Second-order bounds on the B–S spin correlation in BS⁺

BS⁺ has a bond of 1.58 Å, with z pointing from B to S. Ĥ is the Coulomb Hamiltonian of 8 electrons (12 more are frozen) in 8 orbitals: 5σ² 6σ² 2π⁴ of Hartree–Fock (RHF) in cc-pVTZ, and the 4 virtual combinations closest to the STO-3G space. Its rounded integrals define a finite-basis problem, not the continuum one. Energies are in Eh, with totals counted from E(RHF) = −421.765 Eh. The Fock levels are 5σ −1.271 (68% on S), 6σ −0.835 (71% on S), 2π −0.697 (67% on S), 7σ −0.340 (87% on B), 3π −0.122 (67% on B) and 8σ 0.369 (52% on B). Percentages are uncertified weights of orbitals on atoms and, below, of vectors in excitations i → a of the RHF determinant (only the largest are listed).

ψ is the lowest of 492 ¹A₁ states (in C₂v), and A is the B–S spin correlation, the scalar product of the valence spins on the two atoms. Operators are projected on these states. Atomic orbitals are the valence STO-3G functions, projected on the active orbitals and Löwdin-orthogonalized. Enclose ⟨A⟩ in ψ with a width quadratic in the error of the trial states φ: configuration interaction truncated by excitation rank. A sharp floor under the second level may be used. Bounds are rounded outwards. Widths are taken from the printed bounds; other table entries, intermediate steps and diagnostics use unrounded values.

As exceptions, shares of the width and ratios quoted in the text come from the printed numbers. The bound s on the sine of φ's angle to ψ is rounded up.

On the ¹A₁ states, verified factorizations give A₋ = −6 ≤ A ≤ A₊ = 0. The second ¹A₁ level (72% 6σ → 7σ), rounded down, is β = 0.063. A verified Cholesky factorization of Ĥ − β plus a rank-one term proves that only ψ lies below it (this step needs the whole matrix, and is not timed below). Let E and a be the means in φ, r = (Ĥ − E)φ, σ = ‖r‖ and f = (A − a)φ. By Temple and Eckart, the sine of φ's angle to ψ is at most s = σ/√(σ² + (β − E)²).

For x ⊥ φ, subtracting [Ĥ, |x⟩⟨φ| − |φ⟩⟨x|] from A leaves ⟨A⟩ unchanged since ψ is an eigenstate (the hypervirial theorem). In φ, the mean becomes a′ = a − 2⟨r, x⟩ and the spread ρ = ‖f − Kx‖, where K is Ĥ − E projected off φ. Splitting ψ along and across φ then puts ⟨A⟩ between a′ ∓ 2sρ + s²(A∓ − a′ ∓ 2σ‖x‖), and solving Kx ≈ f removes the term linear in s.

CISDTQ5 has E = −0.1071 and σ = 0.01461, so s = 0.01461/√(0.01461² + 0.1701²) ≈ 0.0856. It has a = −1.4954, ‖f‖ = 1.194 and ⟨r, f⟩ = 0.000307. On f, K has mean 0.77329 and root mean square 0.94344, so the best multiple is x = (0.77329/0.94344²) f = 0.869 f, with ρ = 1.194×√(1 − (0.77329/0.94344)²) ≈ 0.684. With x minimizing ρ among m vectors f, Kf, …:
m | ms | ρ | ‖x‖ | a′ | 2sρ | lower | upper
0 | – | 1.19 | 0 | −1.4954 | 0.204 | −1.74 | −1.28
1 | 2 | 0.684 | 1.04 | −1.4960 | 0.117 | −1.65 | −1.36
2 | 7 | 0.380 | 1.81 | −1.4959 | 0.0650 | −1.60 | −1.41
4 | 11 | 0.130 | 2.29 | −1.4961 | 0.0223 | −1.552 | −1.462
8 | 16 | 0.0283 | 2.39 | −1.4961 | 0.00484 | −1.535 | −1.479
16 | 22 | 0.00298 | 2.40 | −1.4961 | 0.000511 | −1.531 | −1.484
32 | 32 | 1.00×10⁻⁶ | 2.40 | −1.4961 | 1.71×10⁻⁷ | −1.530 | −1.484

At m = 16 the bounds are −1.4961 − 0.000511 − 0.00733×(4.504 + 0.070) and −1.4961 + 0.000511 + 0.00733×(1.496 + 0.070). The two terms in ρ are then 2.2% of the width, against 89% at m = 0. The last x is 39% 2π² → 3π², 19% 6σ 2π → 7σ 3π and 7.5% 2π → 3π, and its largest contributions to a′ − a are −0.00022 (6σ² 2π⁴ → 7σ 3π⁴ 8σ), 0.00012 (6σ² 2π⁴ → 7σ² 3π⁴) and −0.00012 (6σ² 2π⁴ → 3π⁴ 8σ²).

Diagonalization gives −1.4961, from which these errors are counted. Each row uses the first m within 15% of its best width, and the last column divides its width by 0.420, the distance from RHF's −1.076 to the uncertified true −1.496 (A₋ or A₊ marks a bound no better than that):
φ | dimension | σ | s | error of a | of the last a′ | width at m = 0 | m used | lower | upper | relative width
RHF | 1 | 0.355 | 0.985 | 0.42 | −0.13 | 6.0 | 0 | A₋ | A₊ | 14
CISD | 51 | 0.154 | 0.697 | 0.047 | −0.00032 | 5.3 | 4 | −4.3 | −0.1 | 10
CISDT | 159 | 0.114 | 0.573 | 0.052 | −0.00054 | 4.3 | 4 | −3.4 | −0.6 | 6.7
CISDTQ | 333 | 0.0529 | 0.299 | 0.0035 | −2.2×10⁻⁵ | 2.1 | 8 | −1.94 | −1.32 | 1.5
CISDTQ5 | 441 | 0.0146 | 0.0856 | 0.00069 | −4.6×10⁻⁶ | 0.46 | 16 | −1.531 | −1.484 | 0.11
CISDTQ56 | 485 | 0.00494 | 0.0291 | 6.0×10⁻⁵ | 3.7×10⁻⁷ | 0.15 | 16 | −1.5002 | −1.4946 | 0.013

For RHF the commutator gains less than 15%. From CISD to CISDTQ56, s falls 24-fold, the plain width 35-fold and the corrected one 750-fold. The RHF value, −1.07636, is first excluded by CISDTQ, and CISDTQ56 proves that correlation in this space lowers ⟨A⟩ by 0.4182 to 0.4239. ⟨A⟩ is negative, as CISD is the first to prove.

Changing B–S from 1.58 Å, with new orbitals, CISDTQ56 gives:
B–S | RHF | range | s | m | ρ | a′ | lower | upper
1.40 Å | −1.13 | [−6, 0] | 0.019 | 16 | 0.0019 | −1.4881 | −1.4899 | −1.4875
1.80 Å | −0.92 | [−6, 0] | 0.040 | 16 | 0.0036 | −1.431 | −1.439 | −1.428
2.10 Å | −0.52 | [−6, 0] | 0.072 | 32 | 6.3×10⁻⁵ | −1.159 | −1.184 | −1.152
2.50 Å | −0.18 | [−6, 0] | 0.10 | 32 | 0.00013 | −0.412 | −0.468 | −0.407

So ⟨A⟩ is lower at 1.58 Å than at any other value shown.